Four neutrons in the 0i13/2 shell with pairing and a quadrupole force: bounds on the lowest I = 12 level

Four neutrons occupy one j = 13/2 orbit, a finite basis of 14 states, as in the simplest model of ¹⁸⁶Pb on a ¹⁸²Pb core. In MeV,
H = −1.5 n₀ − 0.82 n₂ − 0.44 n₄ + 0.02 n₆ + 0.41 n₈ + 0.48 n₁₀ − 0.05 n₁₂,
where n_J counts the pairs of angular momentum J = 0, 2, …, 12. The pair energies are those of a quadrupole–quadrupole attraction, rounded, with a further 0.5 MeV of attraction for J = 0. Bound E, the lowest of the four levels with total spin I = 12.

Bounds are rounded outwards (lower ones down, upper ones up), and the certificate's collected terms down. Gaps and percentages come from the printed numbers.

⟨H⟩ depends only on the mean n_J ≥ 0, so minimizing it under any conditions that every state obeys bounds E from below. There are 4·3/2 = 6 pairs, so E ≥ 6·(−1.5) = −9. Written as a sum over pairs, I² fixes X = 6 n₂ + 20 n₄ + 42 n₆ + 72 n₈ + 110 n₁₀ + 156 n₁₂ at I(I + 1) + 4·2·j(j + 1) = 156 + 390 = 546. These sum rules give −3.93, at n₀ = 5/2 and n₁₂ = 7/2.

The square of the rank-k multipole operator (k = 2, …, 13) can't be negative. Recoupled into pairs, it is G_k = 4 + 2 Σ R_k(J) n_J ≥ 0, with R_k(J) = −14{13/2 13/2 J; 13/2 13/2 k} (a 6j symbol). With v particles unpaired (the seniority), the quasi-spin Casimir gives n₀ = (4 − v)(12 − v)/28. The levels divide into 1 with v = 2 and 3 with v = 4, so n₀ ≤ 5/7.

Of these 13 inequalities the minimum violates seven. Each step imposes the violated one that raises the bound most. Only the closest runners-up are named, and bounds come from the unrounded minima.
1. G₃ = 4 − (48620 n₀ + 31603 n₂ + 2105 n₄ − 19994 n₆ − 16654 n₈ + 10725 n₁₀ + 17303 n₁₂)/24310 is −3.49 there. Imposing G₃ ≥ 0 gives E ≥ −2.34, at n₀ ≈ 1.47, n₆ ≈ 1.41 and n₁₂ ≈ 3.12. In its place, G₅ (which was −3.8) would give −2.71, n₀ ≤ 5/7 would give −2.77 and G₁₃ (which was −1.0) would give −3.25.
2. Imposing n₀ ≤ 5/7 gives E ≥ −2.16, at n₀ = 5/7, n₂ ≈ 0.0703, n₄ ≈ 1.97 and n₁₂ ≈ 3.24. In its place, G₅ (which was −1.4) would give −2.27, G₇ (which was −0.47) would give −2.31 and G₁₁ (which was −0.10) would give −2.33.
Now all 13 hold. For a certificate, subtract the conditions with rounded multipliers, collect terms, and give all 6 pairs the lowest coefficient:
H ≥ H − 0.266 G₃ − 0.469 (5/7 − n₀) − 0.00409 (X − 546)
≥ 0.834 − 0.499 n₀ − 0.499 n₂ − 0.499 n₄ − 0.371 n₆ − 0.067 n₈ + 0.147 n₁₀ − 0.499 n₁₂
≥ 0.834 − 6·0.499 ≥ −2.16.
Leaving out one group at a time, the linear program falls to −2.77 without the odd-rank G_k and to −2.27 without seniority, and can spare the even-rank G_k.

Trial states in this sector bound E from above. The one of seniority 2, with n_J ≈ 0.71, 0.30, 0.26, 0.56, 0.93, 1.20, 2.03, gives E ≤ −0.56. One of greatest G₂, with n_J ≈ 0.61, 0.15, 0.70, 0.68, 0.69, 0.91, 2.26, gives E ≤ −0.71. The best I = 12 vector in 15 determinants (7 ms), with n_J ≈ 0.64, 0.18, 0.61, 0.66, 0.73, 0.94, 2.24, gives E ≤ −0.72. The best vector's excess of 1.44 MeV over −2.16 comes from the certificate's terms (multiplier times value in the unrounded state), led by 0.646·0.944 for n₁₀ (42%), 0.266·1.45 for G₃ (27%), 0.432·0.728 for n₈ (22%), 0.128·0.656 for n₆ (6%) and 0.469·0.0705 for (5/7 − n₀) (2%). The other 1% is rounding.

For O of the form a†a†a† (T1) or a†a†a (T2), the three-body terms of O†O + OO† ≥ 0 cancel, which leaves 34 matrix conditions on the n_J, of size ≤ 7. Step 2 violates ten, above all T2 at rank 7/2. That one implies −34 n₀ − 6 n₂ + 26 n₄ + 117 n₆ + 67 n₈ + 72 n₁₀ − 39 n₁₂ ≥ 0, where step 2 has −100, and this cut alone gives −1.90. With all 34, a minimum (uncertified) has n_J ≈ 0.71, 0.00, 1.38, 0.48, 0.13, 0.55, 2.75.
conditions | E ≥ | gap | time
sum rules | −3.93 | 279% | <1 ms
linear program | −2.16 | 125% | 2 ms
+ T1 | −2.16 | 125% | 20 ms
+ T2 | −1.50 | 68% | 60 ms
Gaps to the upper bound are shares of the 1.15 MeV of binding below 0.43, the mean energy of all states. So −1.50 ≤ E ≤ −0.72 MeV, with the lower bound from the T2 row, whose own certificate isn't printed.

Adding ⟨H⟩ ≤ −0.72 and extremizing each n_J encloses its mean in the true lowest state.
J | linear program | + T1, T2
0 | 0.00 to 0.72 | 0.00 to 0.72
2 | 0.00 to 2.02 | 0.00 to 1.46
4 | 0.00 to 2.71 | 0.00 to 2.13
6 | 0.00 to 2.84 | 0.00 to 2.06
8 | 0.00 to 1.99 | 0.00 to 1.39
10 | 0.00 to 2.23 | 0.17 to 1.69
12 | 1.78 to 3.26 | 1.97 to 2.78